Weighted clusters for the SU(3) Heisenberg model on the frustrated bilayer square lattice, J = (1, 0.3, 0.8)

SU(3) spins, each with three colours, sit on the infinite frustrated bilayer square lattice. Its 2D cell has two sites (A1, A2), and A1(1,0) is A1 shifted by (1,0) cells. Each cell's nine bonds form three symmetry classes:
class 1, J₁ = 1: A1–A1(1,0), A1–A1(0,1), A2–A2(1,0), A2–A2(0,1) (in a layer, making separate nets)
class 2, J₂ = 0.3: A1–A2 (rungs, making dimers)
class 3, J₃ = 0.8: A1–A2(1,0), A1–A2(−1,0), A1–A2(0,1), A1–A2(0,−1) (diagonals between the layers, making separate nets)
H = Σ J Pᵢⱼ counts each bond once. Pᵢⱼ swaps two sites' colours. Bound the ground-state energy per site, e.

Bounds are rounded outwards (lower ones down, upper ones up). Gaps and percentages come from the printed numbers.

Let p₁, p₂, p₃ be the means of ⟨P⟩ over each class. Then e = 2p₁ + 0.15 p₂ + 1.6 p₃. The contents of Young diagrams with at most three rows show 4p₁ + p₂ ≥ −2 on a five-arm star (A1, A2, A1(1,0), A1(−1,0), A1(0,1), A1(0,−1)), 4p₁ + 4p₃ ≥ −2 on an eight-arm star and 4p₁ + p₂ + 4p₃ ≥ −2 on a nine-arm star. Multiplying by 0.1, 0.35 and 0.05 and summing gives e ≥ −1.0000.

Any state bounds e from above. These repeat a unit along the given cell vectors, perhaps with commuting or disjoint gates on top, so that interval arithmetic can evaluate them on the infinite lattice.
optimized unit | repeated by | e ≤
four unentangled spins | (1,1) (1,−1) | 0.075 + 10⁻⁶
one 8-site cluster | (2,0) (0,2) | −0.1968
one 8-site cluster joined by two 3-site and one 2-site gate | (2,0) (0,2) | −0.2576

For Anderson's cluster bound, spread one cell's total couplings, 4 for p₁, 0.3 for p₂ and 3.2 for p₃, over the matching terms in a cluster, to make an operator W. Averaged over its symmetry copies, ⟨W⟩ = 2e in the ground state, so e ≥ λ/2 for its lowest eigenvalue λ. The weights can be tuned, and other terms added with weights that cancel over equivalent places, since neither changes that average. These are five of 38 clusters tried with tuned weights, each the best trade-off of bound and simplicity in its size range, except IV, picked as a weaker contrast:
I, a triangle with two of its 13 neighbours: A1, A2, A2(1,0), A2(0,1), A2(0,−1)
II, a class-1 square with three of its 20 neighbours: A1, A1(1,0), A1(1,1), A1(0,1), A2(0,1), A2, A2(1,1)
III, a square with five of its 20 neighbours: A1, A1(1,0), A2(1,1), A2(0,1), A1(0,1), A1(1,1), A2, A2(1,0), A1(−1,0)
IV, A1 with eight of its nine neighbours: A1, A1(1,0), A1(−1,0), A1(0,1), A1(0,−1), A2(1,0), A2(−1,0), A2(0,1), A2(0,−1)
V, a class-2 bond with its eight neighbours: A1, A2, A1(1,0), A1(−1,0), A1(0,1), A1(0,−1), A2(1,0), A2(−1,0), A2(0,1), A2(0,−1)

The table has certified lower bounds on e, with the number of free weights in brackets. The gap is from a row's best bound to the best trial state's energy, relative to 1.5076, that state's depth below the infinite-temperature energy 1.25.
cluster | sites | bonds by class | equal weights | tuned weights | added pair terms | added three-site terms | gap | seconds
I | 5 | 3+1+3 | −1.6646 | −1.6646 (2) | none free | −1.6646 (3) | 93% | 0.1
II | 7 | 6+3+6 | −1.2681 | −1.0778 (5) | −1.0754 (8) | −0.9606 (24) | 47% | 0.7
III | 9 | 9+4+9 | −1.0246 | −0.9026 (19) | −0.8850 (27) | −0.8172 (90) | 37% | 4
IV | 9 | 4+4+4 | −1.0583 | none free | −1.0583 (2) | −1.0582 (7) | 53% | 0.8
V | 10 | 8+5+8 | −0.9977 | −0.7724 (1) | none free | not run | 34% | 1
On V, tuned weights close 30% of the gap from −0.9977 and added pair terms none.

Number the sites of V from 1 to 10. Each row's terms share its weight evenly.
for | terms | equal weight | mean in a ground state of that W | tuned weight
p₁ | 1–3, 1–4, 1–5, 1–6, 2–7, 2–8, 2–9, 2–10 | 4 | −0.287 | 4
p₂ | 1–2 | 0.06 | 0.988 | 0.33
p₂ | 3–7, 4–8, 5–9, 6–10 | 0.24 | −0.995 | −0.03
p₃ | 1–7, 1–8, 1–9, 1–10, 2–3, 2–4, 2–5, 2–6 | 3.2 | −0.208 | 3.2
Equal weights let p₂ be −0.995 on 3–7 but 0.988 on the equivalent 1–2. Tuning gives these two terms the weights −0.0075 and 0.33, and both means become 0.938 in a mixture of the tuned W's lowest states. For the Young diagrams [6,2,2], [5,3,2], [4,4,2], [8,1,1], [7,2,1], W's lowest levels are −1.5446, −1.5344, −1.5343, −1.2718, −1.0980, and no other sector goes below the least of them. With these rounded weights, interval Cholesky factorization proves W ≥ −1.5447, so e ≥ −0.7724.

So −0.7724 ≤ e ≤ −0.2576, which is 0.3326 to 0.8474 below the unentangled state's 0.075. Diagonalizing 10 sites with periods (2,−1) (1,2) gives an uncertified −0.0460, which the upper bound rules out for the infinite lattice.
uncertified mean | optimum of cluster V | best trial state | difference × coefficient in e
p₁ | −0.3536 | −0.1023 | 0.5026
p₂ | 0.9379 | 0.0058 | −0.1398
p₃ | −0.1287 | −0.0337 | 0.1520
The last column adds up to 0.5148, which is cluster V's gap.

Retuning cluster III, without added terms, at other values of J₃ gives these bounds, beside its uncertified means:
J₃ | e ≥ | p₁ | p₂ | p₃
0.2 | −0.9243 | −0.49 | 0.08 | 0.12
0.4 | −0.8884 | −0.48 | 0.15 | 0.06
0.6 | −0.8798 | −0.44 | 0.19 | −0.02
1 | −0.9712 | −0.24 | 0.02 | −0.24
1.2 | −1.0960 | −0.12 | 0.15 | −0.37
1.6 | −1.4312 | −0.03 | 0.32 | −0.45
Used as a trial state at another J₃, the original ground state has energy e + (2p₃)(J₃ − 0.8), which can't be below that row's bound. Since e ≤ −0.2576, J₃ = 1.6 gives p₃ ≥ (−1.4312 + 0.2576)/1.6 ≥ −0.734 and J₃ = 0.2 gives p₃ ≤ (−0.9243 + 0.2576)/(−1.2) ≤ 0.556.